Six-state clock model on the square-kagome lattice, with J₁, J₂, J₃ and J₄

The infinite square-kagome lattice has sites (−1,−1), (1,−1), (−1,1), (1,1) of type A and (3,0), (0,3) of type B, repeated with periods (6,0) and (0,6), with metric R² = x² + y². Each site has an angle φ that is a multiple of 60°, and H = Σ 2J cos(φᵢ − φⱼ), counting each pair once, with couplings labelled by symmetry class.

class | R² | example | pairs per site
1 | 4 | (−1,1) to (1,1), A–A | 2/3
2 | 5 | (1,1) to (3,0), A–B | 4/3
3 | 8 | (−1,−1) to (1,1), A–A | 1/3
4 | 16 | (1,1) to (5,1), A–A | 2/3

Bound the ground-state energy per site, E₀, for (J₁, J₂, J₃, J₄) = (3, 2, 1, 1), (−12, 5, 6, 4), (5, 2, 1, 1) and (5, −4, −3, −2).

With spatial averages C = ⟨2cos(φᵢ − φⱼ)⟩, the energy per site is E = (2/3)J₁C₁ + (4/3)J₂C₂ + (1/3)J₃C₃ + (2/3)J₄C₄. An inequality that holds in every state of a small cluster can be averaged over all the cluster's symmetry images. That makes it a linear constraint on these moments in any configuration, periodic or not. Below, a, b, c, … are the values on a cluster's sites, in order, and brackets give the classes of their pairs. Each step adds a constraint that the last optimum violates, and minimizes E again. The steps were picked from a wider search, with the final certificate known.

For (3, 2, 1, 1), E = 2C₁ + (8/3)C₂ + (1/3)C₃ + (2/3)C₄. Term by term, E ≥ −34/3 at the moments (C₁, C₂, C₃, C₄) = (−2, −2, −2, −2).
On the triangle a (1,−1), b (3,0), c (1,1) [ac in class 1; ab, bc in 2], with [ab] for 2cos(a − b), [ab] + 2[ac] + [bc] ≥ −4 in all 6³ states, so L₁ = 2 + C₁ + C₂ ≥ 0. It was −2 at the last optimum; now linear programming gives E ≥ −22/3 at (0, −2, −2, −2).
On the triangle a (3,0), b (1,1), c (5,1) [ab, ac in 2; bc in 4], [ab] + [ac] + 2[bc] ≥ −4 in all 6³ states, so L₂ = 2 + C₂ + C₄ ≥ 0. It was −2; now E ≥ −6 at (−2, 0, −2, −2).
On (1,−1), (−1,1), (1,1) [ac, bc in 1; ab in 3], 2[ab] + [ac] + [bc] ≥ −4 in all 6³ states, so L₃ = 2 + C₁ + C₃ ≥ 0. It was −2, but (0, −2, −2, 0) still reaches −6.
On the sites of L₁, 3[ab] + 2[ac] + 3[bc] ≥ −8 in all 6³ states, so L₄ = 4 + C₁ + 3C₂ ≥ 0. It was −2; now E ≥ −17/3 at (−1, −1, −1, −1).
On the square a (−1,−1), b (1,−1), c (−1,1), d (1,1) [ab, ac, bd, cd in 1; ad, bc in 3], [ab] + [ac] + [ad] + [bc] + [bd] + [cd] ≥ −4 in all 6⁴ states, so L₅ = 2 + 2C₁ + C₃ ≥ 0. It was −1; now E ≥ −16/3 at (−1, −1, 0, −1).
The certificate is E + 16/3 = L₁ + (2/3)L₂ + (1/3)L₄ + (1/3)L₅, in which no term is negative. From above, a search of periodic cells suggests φ = 300° where x + y ≡ 0, 6 mod 12; φ = 180° for 2, 4, 9; otherwise φ = 60° (12-site cell). Per cell 2cos(φᵢ − φⱼ) sums to −8 over 8, −16 over 16, 2 over 4 and −8 over 8 pairs, and the moments are (−1, −1, 1/2, −1), so −16/3 ≤ E₀ ≤ −31/6. The gap, (1/3)·(1/2) = 1/6, comes from L₅ = 1/2. The search did not close it.
Relative to the ordering energy (a uniformly random configuration’s energy minus this one’s), 31/6, the gap went 119%, 42%, 16%, 16%, 9.7%, 3.2%, and dropping one constraint widens it to 16% (L₁), 16% (L₂), 16% (L₄) or 9.7% (L₅). The simpler choice of φ = 240° where x + y ≡ 2, 4 mod 6; φ = 180° for 3; otherwise φ = 60° (6-site cell) has moments (−2, 0, 2, −2), so the certificate's nonzero term is L₄ = 2, and it lies (1/3)·2 = 2/3 above the lower bound.

For (−12, 5, 6, 4), E = −8C₁ + (20/3)C₂ + 2C₃ + (8/3)C₄. With L₁ to L₅, E ≥ −100/3 at (2, −2, −2, 0).
On the sites of L₂, 3[ab] + 3[ac] + 2[bc] ≥ −8 in all 6³ states, so L₆ = 4 + 3C₂ + C₄ ≥ 0. It was −2; now E ≥ −88/3 at (2, −1, −2, −1).
On the sites of L₃, 2[ab] − 3[ac] − 3[bc] ≥ −8 in all 6³ states, so L₇ = 4 − 3C₁ + C₃ ≥ 0. It was −4; now E ≥ −64/3 at (2, −1, 2, −1).
The certificate is E + 64/3 = (2/3)L₂ + 2L₆ + 2L₇ + 2(2 − C₁). Take φ = 300° where x + y ≡ 0, 2, 10 mod 12; φ = 180° for 3, 9; otherwise φ = 60° (12-site cell). Per cell 2cos(φᵢ − φⱼ) sums to 16 over 8, −16 over 16, 8 over 4 and −8 over 8 pairs, which matches the optimum, so E₀ = −64/3.
Relative to the ordering energy, 64/3, the gap went 56%, 38%, 0, and dropping one constraint reopens it to 2.1% (L₂), 19% (L₆) or 38% (L₇). For general couplings the multipliers are (3J₄ − 2J₂)/3 on L₂, (2J₂ − J₄)/3 on L₆, J₃/3 on L₇ and (−2J₁ − 3J₃)/3 on (2 − C₁). Varying J₃ alone, the proof holds for 0 ≤ J₃ ≤ 8.

For (5, 2, 1, 1), E = (10/3)C₁ + (8/3)C₂ + (1/3)C₃ + (2/3)C₄. With L₁ to L₇, E ≥ −22/3 at (−2, 0, 2, −2).
The certificate is E + 22/3 = (8/3)L₁ + (1/3)L₅ + (2/3)(2 + C₄). Take φ = 240° where x + y ≡ 2, 4 mod 6; φ = 180° for 3; otherwise φ = 60° (6-site cell). Per cell 2cos(φᵢ − φⱼ) sums to −8 over 4, 0 over 8, 4 over 2 and −8 over 4 pairs, which matches the optimum, so E₀ = −22/3.
Relative to the ordering energy, 22/3, dropping one constraint reopens the gap to 18% (L₁) or 9.1% (L₅). In this structure (0,3) and (3,0) and their periodic copies can each change at no cost, and no two share a term, so the residual entropy is at least (1/3) ln 6 per site.

For (5, −4, −3, −2), E = (10/3)C₁ − (16/3)C₂ − C₃ − (4/3)C₄. With L₁ to L₇, E ≥ −22 at (−2, 2, 2, 2).
On the sites of L₁, −3[ab] + 2[ac] − 3[bc] ≥ −8 in all 6³ states, so L₈ = 4 + C₁ − 3C₂ ≥ 0. It was −4; now E ≥ −134/9 at (−2, 2/3, 2, 2).
On the sites of L₁, −[ab] + 2[ac] − [bc] ≥ −4 in all 6³ states, so L₉ = 2 + C₁ − C₂ ≥ 0. It was −2/3; now E ≥ −40/3 at (−1, 1, 2, 2).
The certificate is E + 40/3 = L₈ + (7/3)L₉ + (2 − C₃) + (4/3)(2 − C₄). Take φ = 300° where x + y ≡ 1, 3 mod 4; φ = 240° for 0; otherwise φ = 0° (12-site cell). Per cell 2cos(φᵢ − φⱼ) sums to −8 over 8, 16 over 16, 8 over 4 and 16 over 8 pairs, which matches the optimum, so E₀ = −40/3.
Relative to the ordering energy, 40/3, the gap went 65%, 12%, 0, and dropping one constraint reopens it to 15% (L₈) or 12% (L₉). As C₂ = 1 − (1/2)L₈ + (1/2)L₉, any configuration within ε of E₀ has 1 − (1/2)ε ≤ C₂ ≤ 1 + (3/14)ε.

The searches whose results were kept took 0.1 s.